Which solvable potential comes closest to a harmonic trap with a Gaussian plug?

In the continuum in three dimensions, H = −½∇² + V(r) (ħ = 1, unit mass), with V(r) = r²/2 + 20e^(−0.5r²). With n radial nodes, bound the levels (n = 0, ℓ = 0), (n = 0, ℓ = 1), (n = 1, ℓ = 0) and (n = 0, ℓ = 2) by pointwise comparison with solvable potentials. Errors, in brackets, are relative to the kinetic energy.

Bounds are rounded outwards (lower ones down, upper ones up). Errors and the gap come from the printed numbers.

Let U be V plus the centrifugal term. If U − W ≥ c everywhere, min–max puts each level above c plus W's level, and U − W ≤ c puts it below. Each c is proved in interval arithmetic, for rounded parameters. Only some of the forms tried are listed. On each side the last is the best, leaving aside any that barely improves on a simpler one. Errors are measured from the middle of the node count's interval.

For n = 0, ℓ = 0, U = r²/2 + 20e^(−0.5r²), and a validated node count gives 5.1822 < E < 5.1823, with a kinetic energy near 0.576.
- The Morse form, W = ½[α²b²(e^(−2α(r − s)) − 2e^(−α(r − s)))], has the level ½[−α²(b − n − ½)²] if b > n + ½, on the whole line, which only lowers it. With α = 0.15, s = 2.44 and b = 85.2: W = 81.6642[e^(−0.3(r − 2.44)) − 2e^(−0.15(r − 2.44))] and U − W ≥ 85.6596, tightest at r ≈ 2.5 and 5.9. Adding ½[−(0.15·84.7)²] ≈ −80.7085 gives E ≥ 4.951 (40%).
- The pseudoharmonic form, W = ½[s(s − 1)/r² + b²r²], has the level ½[b(4n + 2s + 1)]. With s = 7.61 and b = 1.18: W = 25.15105/r² + 0.6962r² and U − W ≤ −4.3378, tightest at r ≈ 3.0. Adding ½[1.18·16.22] ≈ 9.5698 gives E ≤ 5.232 (8.6%).
The gap is 49%. This is how far the two best curves lie from U:
r | 1.6 | 2.1 | 2.6 | 3 | 3.6
probability inside r | 2% | 16% | 54% | 83% | 98%
Morse, below | 1.373 | 0.191 | 0.020 | 0.197 | 0.432
pseudoharmonic, above | 0.428 | 0.026 | 0.028 | 0.0004 | 0.115

For n = 0, ℓ = 1, U = r²/2 + 20e^(−0.5r²) + 1/r², and a validated node count gives 5.3499 < E < 5.3500, with a kinetic energy near 0.745.
- Morse, with α = 0.29, s = 2.46 and b = 26.7: W = 29.9770245[e^(−0.58(r − 2.46)) − 2e^(−0.29(r − 2.46))] and U − W ≥ 34.1364, tightest at r ≈ 2.5. Adding ½[−(0.29·26.2)²] ≈ −28.8648 gives E ≥ 5.271 (11%).
- Pseudoharmonic, with s = 7.74 and b = 1.18: W = 26.0838/r² + 0.6962r² and U − W ≤ −4.3304, tightest at r ≈ 3.0. Adding ½[1.18·16.48] ≈ 9.7232 gives E ≤ 5.393 (5.8%).

For n = 1, ℓ = 0, U = r²/2 + 20e^(−0.5r²), and a validated node count gives 7.430 < E < 7.431, with a kinetic energy near 1.62.
- Morse, with α = 0.16, s = 2.4 and b = 75.4: W = 72.770048[e^(−0.32(r − 2.4)) − 2e^(−0.16(r − 2.4))] and U − W ≥ 76.754, tightest at r ≈ 0, 2.5 and 5.6. Adding ½[−(0.16·73.9)²] ≈ −69.903 gives E ≥ 6.85 (36%).
- Pseudoharmonic, with s = 7.22 and b = 1.12: W = 22.4542/r² + 0.6272r² and U − W ≤ −3.347, tightest at r ≈ 3.5. Adding ½[1.12·19.44] ≈ 10.886 gives E ≤ 7.54 (6.8%).

For n = 0, ℓ = 2, U = r²/2 + 20e^(−0.5r²) + 3/r², and a validated node count gives 5.6741 < E < 5.6742, with a kinetic energy near 1.06.
- Oscillator, with s = 3 and b = 0.518: W = 3/r² + 0.134162r² and U − W ≥ 3.152, tightest at r ≈ 2.6. Adding ½[0.518·7] ≈ 1.813 gives E ≥ 4.96 (67%).
- Morse, with α = 0.35, s = 2.51 and b = 19.1: W = 22.3446125[e^(−0.7(r − 2.51)) − 2e^(−0.35(r − 2.51))] and U − W ≥ 26.8274, tightest at r ≈ 2.6. Adding ½[−(0.35·18.6)²] ≈ −21.1901 gives E ≥ 5.637 (3.5%).
- Pseudoharmonic, with s = 8.01 and b = 1.18: W = 28.07505/r² + 0.6962r² and U − W ≤ −4.3295, tightest at r ≈ 3.0. Adding ½[1.18·17.02] ≈ 10.0418 gives E ≤ 5.713 (3.7%).

By these comparisons, the step from (n = 0, ℓ = 2) up to (n = 1, ℓ = 0) is between 1.13 and 1.91, which proves their order.